Two-sided bounds on the detachment energies of ScO₂⁻

ScO₂⁻ lies in the yz plane, with z pointing from Sc along the bisector of its two equal bonds. It has Sc–O = 1.79 Å and ∠OScO = 127°. Ĥ is the Coulomb Hamiltonian of 8 electrons (30 more are frozen) in 9 orbitals: 1a₂² 9a₁² 3b₁² 6b₂² of Hartree–Fock (RHF) in def2-TZVP, and the lowest 5 of the 6 virtual combinations closest to the MINAO space. Its rounded integrals define a finite-basis problem, not the continuum one. Energies are in eV, with totals counted from E(RHF) = −909.550 Eh. The Fock levels are 1a₂ −4.51 (80% on O), 9a₁ −4.06 (93% on O), 3b₁ −3.99 (95% on O), 6b₂ −3.64 (98% on O), 10a₁ 6.35 (97% on Sc), 4b₁ 10.93 (95% on Sc), 11a₁ 11.02 (95% on Sc), 2a₂ 13.21 (80% on Sc) and 7b₂ 14.39 (77% on Sc). Percentages are uncertified weights of orbitals on sets of like atoms and, below, of vectors in excitations i → a of the RHF determinant (only the largest are listed).

ψ is the lowest of 1368 ¹A₁ states (in C₂v). Bound the vertical detachment energies I₁ ≤ I₂ ≤ …, counted within each symmetry, to ²B₂, ²B₁ and ²A₁ states of ScO₂ in the same orbitals, with trial spaces of up to n + 1 holes and n particles (1h, 2h1p, …) and sharp floors under higher levels. Bounds are rounded outwards. Widths are taken from the printed bounds; other table entries, intermediate steps and diagnostics use unrounded values.

As exceptions, the intervals for I + ε and comparisons between bounds come from the printed numbers. In the tables, the Ritz value θ₁ is an upper bound, and so is rounded up.

A converged Temple bound fixes ψ's energy at −0.6486. Counted from there, Ritz values θ_j are upper bounds on I_j. Let W be the Gram matrix of their residuals, with W₁₁ = σ₁². Let β_m be level m + 1, rounded down after an untimed diagonalization and proved by a Cholesky factorization, so that I_(m+1) ≥ β_m. If θ_m < β_m, the eigenvalues of the m×m matrix θ_j δ_jk − W_jk/√((β_m − θ_j)(β_m − θ_k)) are lower bounds on I₁ to I_m (Lehmann; Temple for m = 1).

²B₂ has 1512 states, beginning with 96% 6b₂ hole, 78% 1a₂ 3b₁ → 10a₁, 78% 1a₂ 3b₁ → 11a₁ and 24% 3b₁² → 7b₂, and β₁ = 6.71, β₂ = 7.96 and β₃ = 9.61. The bare 6b₂ hole has θ = 3.636 + 0.649, and 38% of its variance is from 2h1p terms; its largest part is 15% 9a₁ 3b₁ 6b₂ → 2a₂ 7b₂. At 3h2p, θ₁ = 3.380, θ₂ = 6.841, W₁₁ = 2.600, W₂₂ = 4.673 and |W₁₂| = 0.01340. Temple gives I₁ ≥ 3.380 − 2.600/(6.71 − 3.380) ≈ 2.59. For m = 2 the diagonal is 3.380 − 2.600/4.580 = 2.81 and 6.841 − 4.673/1.119 = 2.66, and the coupling 0.01340/√(4.580×1.119) = 0.00592, so I₁ ≥ 2.66 and I₂ ≥ 2.81.
space | size | ms | θ₁ | σ₁ | I₁ ≥ (m = 1) | I₁ ≥ (m = 2) | I₁ ≥ (m = 3) | I₂ without β₁
1h | 1 | 2 | 4.29 | 5.09 | −6.39 | – | – | –
2h1p | 21 | 3 | 3.67 | 3.00 | 0.70 | – | – | ≤ 8.30
3h2p | 156 | 4 | 3.38 | 1.61 | 2.59 | 2.66 | 2.96 | [4.77, 6.85]
4h3p | 546 | 17 | 3.330 | 0.408 | 3.280 | 3.293 | 3.302 | [6.52, 6.73]
5h4p | 1071 | 100 | 3.3272 | 0.0678 | 3.3258 | 3.3262 | 3.3264 | [6.7075, 6.7171]
6h5p | 1407 | 250 | 3.3272 | 0.0142 | 3.3270 | 3.3271 | 3.3271 | [6.7166, 6.7168]
At 3h2p, m = 3 is 1.9 times as tight as Temple.

²B₁ has 1512 states, beginning with 90% 3b₁ hole, 45% 3b₁² → 4b₁, 44% 1a₂ 6b₂ → 10a₁ and 45% 1a₂ 6b₂ → 10a₁, and β₁ = 7.50, β₂ = 8.72 and β₃ = 9.02. The bare 3b₁ hole has θ = 3.987 + 0.649, and 66% of its variance is from 2h1p terms; its largest part is 28% 1a₂ 3b₁ → 2a₂. At 2h1p, Temple gives I₁ ≥ 3.373 − 3.463²/(7.50 − 3.373) ≈ 0.46.
space | size | ms | θ₁ | σ₁ | I₁ ≥ (m = 1) | I₁ ≥ (m = 2) | I₁ ≥ (m = 3)
1h | 1 | 2 | 4.64 | 5.78 | −7.02 | – | –
2h1p | 21 | 3 | 3.38 | 3.46 | 0.46 | – | –
3h2p | 156 | 4 | 2.97 | 1.56 | 2.42 | 2.20 | −44.76
4h3p | 546 | 16 | 2.919 | 0.444 | 2.875 | 2.884 | 2.886
5h4p | 1071 | 100 | 2.9164 | 0.101 | 2.9141 | 2.9145 | 2.9146
6h5p | 1407 | 240 | 2.9163 | 0.00825 | 2.9162 | 2.9162 | 2.9162
At 4h3p, m = 3 is 1.3 times as tight as Temple. At 3h2p, m = 3 is 87 times looser than Temple.

²A₁ has 1512 states, beginning with 95% 9a₁ hole, 42% 3b₁² → 10a₁, 41% 3b₁² → 11a₁ and 47% 1a₂ 6b₂ → 4b₁, and β₁ = 6.42, β₂ = 7.86 and β₃ = 9.71. The bare 9a₁ hole has θ = 4.063 + 0.649, and 45% of its variance is from 2h1p terms; its largest part is 17% 1a₂ 9a₁ → 2a₂. At 2h1p, Temple gives I₁ ≥ 4.126 − 2.609²/(6.42 − 4.126) ≈ 1.15.
space | size | ms | θ₁ | σ₁ | I₁ ≥ (m = 1) | I₁ ≥ (m = 2) | I₁ ≥ (m = 3)
1h | 1 | 2 | 4.72 | 4.52 | −7.27 | – | –
2h1p | 21 | 3 | 4.13 | 2.61 | 1.15 | – | −248
3h2p | 156 | 3 | 3.90 | 1.28 | 3.24 | 2.78 | 3.61
4h3p | 546 | 17 | 3.867 | 0.324 | 3.825 | 3.840 | 3.848
5h4p | 1071 | 110 | 3.8651 | 0.0658 | 3.8633 | 3.8639 | 3.8642
6h5p | 1407 | 240 | 3.8650 | 0.0105 | 3.8649 | 3.8649 | 3.8649
At 3h2p, m = 3 is 2.3 times as tight as Temple. At 2h1p, m = 3 is 85 times looser than Temple.

The best bounds, including those from β, compare with Koopmans' theorem (ε is the Fock level, as rounded) as follows, for the distinct tabulated levels enclosed to within 2 eV:
state | largest part | I | width/I | Koopmans' −ε | I + ε
1 ²B₁ | 90% 3b₁ hole | [2.9162, 2.9163] | 0.0034% | 3.99 | [−1.0738, −1.0737]
1 ²B₂ | 96% 6b₂ hole | [3.3271, 3.3272] | 0.0030% | 3.64 | [−0.3129, −0.3128]
1 ²A₁ | 95% 9a₁ hole | [3.8649, 3.8650] | 0.0026% | 4.06 | [−0.1951, −0.1950]
2 ²B₂ | 78% 1a₂ 3b₁ → 10a₁ | [6.7166, 6.7168] | 0.0030% | – | –

So 1 ²B₁ lies at least 0.4108 eV below 1 ²B₂, against Koopmans' order.